Diffusion coefficient of a generalized exclusion process with up to 2 particles a site

Each site of an infinite chain holds 0 to 2 particles. Strings of adjacent sites change at these rates:
10 ⇌ 01: 1 both ways
11 ⇌ 02: 6 forward, 3 back
20 ⇌ 11: 3 forward, 6 back
21 ⇌ 12: 4 both ways
In equilibrium the sites are independent, and 0, 1, 2 have probabilities 1/4, 1/4, 1/2. Particles are conserved, so there is no gap: if nothing else is conserved, hydrodynamics predicts that a wave of small wave number k relaxes at the rate Dk². Bound the Green–Kubo coefficient D.

Bounds are rounded outwards (lower ones down, upper ones up). Percentages come from the printed bounds, and the one after “at least” is rounded down.

The density is 5/4, and the particle number's variance per site is χ = 11/16. By the Varadhan–Spohn formula, Dχ is the infimum of ΣPc(d + δG)². The sum is over the forward moves, of probability P, rate c and particle displacement d, and δG is the change in any weighted count G of local patterns. G = 0 gives Dχ ≤ (1/16) + (1/16)(6) + (1/8)(3) + (1/8)(4) = 21/16, so D ≤ 21/11.

Upper bounds. Let N count a pattern, with * for any site. Scaling one count optimally removes b²/A, where b = ΣPc·d·δG and A = ΣPc·δG². For G = N(12) − N(21), the flux Pc splits by (d, δG) as (1, −1): 9/32, (1, 0): 43/64, (1, 1): 5/16, (1, 2): 3/64. The distinct gains from a pattern of up to 3 sites that contains no 0, alone or less its mirror image:
G | b | A | D ≤
N(12) | 1/16 | 21/32 | 1.901
N(112) | 1/64 | 309/512 | 1.909
N(122) | 1/32 | 49/128 | 1.906
N(12) − N(21) | 1/8 | 25/32 | 1.880
N(112) − N(211) | 1/32 | 217/512 | 1.906
N(122) − N(221) | 1/16 | 65/128 | 1.898
Together, N(12) − N(21), N(112) − N(211) and N(1*2) − N(2*1) have A = [[400,156,−16], [156,217,202], [−16,202,560]]/512 and b = (1/8, 1/32, 0). The weights −A⁻¹b = (−0.211, 0.126, −0.0515) remove b·A⁻¹b, and give D ≤ 1.877.

Lower bounds. Take other reversible rates a, of either sign, on the same moves, such that forward minus backward rates in a window equal h(window less its last site) − h(window less its first). Then ΣPa·δG = 0 for every G, and Cauchy–Schwarz gives Dχ ≥ (ΣPad)²/Σ(Pa²/c).
With each rule padded to 2 sites, take a = 1 for 10→01, 14 for 11→02, 7 for 20→11, 6 for 21→12. Then h = [1] + 7[2], where brackets test a pattern. So Dχ ≥ (41/16)²/(253/48), and D ≥ 1.812.
With each rule padded to 4 sites, take a = 2 for 0100→0010, 3 for 0101→0011, 2 for 0102→0012, 3 for 1100→1010, 4 for 1101→1011, 3 for 1102→1012, 2 for 2100→2010, 3 for 2101→2011, 2 for 2102→2012, 20 for 0110→0020, 20 for 0111→0021, 22 for 0112→0022, 20 for 1110→1020, 20 for 1111→1021, 22 for 1112→1022, 18 for 2110→2020, 18 for 2111→2021, 20 for 2112→2022, 10 for 0200→0110, 10 for 0201→0111, 9 for 0202→0112, 10 for 1200→1110, 10 for 1201→1111, 9 for 1202→1112, 11 for 2200→2110, 11 for 2201→2111, 10 for 2202→2112, 8 for 0210→0120, 11 for 0211→0121, 9 for 0212→0122, 11 for 1210→1120, 14 for 1211→1121, 12 for 1212→1122, 9 for 2210→2120, 12 for 2211→2121, 10 for 2212→2122. Then h = 2[*1*] + [*11] + 10[*2*] + [*22] − [1*1] + [11*] − 4[112] + 4[121] + [2*2] − 4[211] − 2[212] + [22*] − 2[222]. So Dχ ≥ (127/32)²/(3151/256), and D ≥ 1.861.

Optimizing over all patterns, or all such rates, within a window:
sites | independent choices of a | D ≥ | D ≤ | seconds
2 | 2 | 1.812 | 1.8800 | <0.01
3 | 2 | 1.812 | 1.8763 | 0.01
4 | 8 | 1.863 | 1.8754 | 0.1
5 | 16 | 1.865 | 1.8752 | 1
6 | 54 | 1.8721 | – | 0.6

So 1.8721 ≤ D ≤ 1.8752, a width of 0.17% of the upper bound. The uncorrelated estimate G = 0 is too high by at least 1.8%. With the same rates at other densities (a on 5 sites, G on 4):
density | bound from G = 0 | D ≥ | D ≤
13/92 | 1.271 | 1.263 | 1.264
1/2 | 1.515 | 1.487 | 1.491
39/22 | 2.535 | 2.514 | 2.519
333/172 | 3.222 | 3.216 | 3.218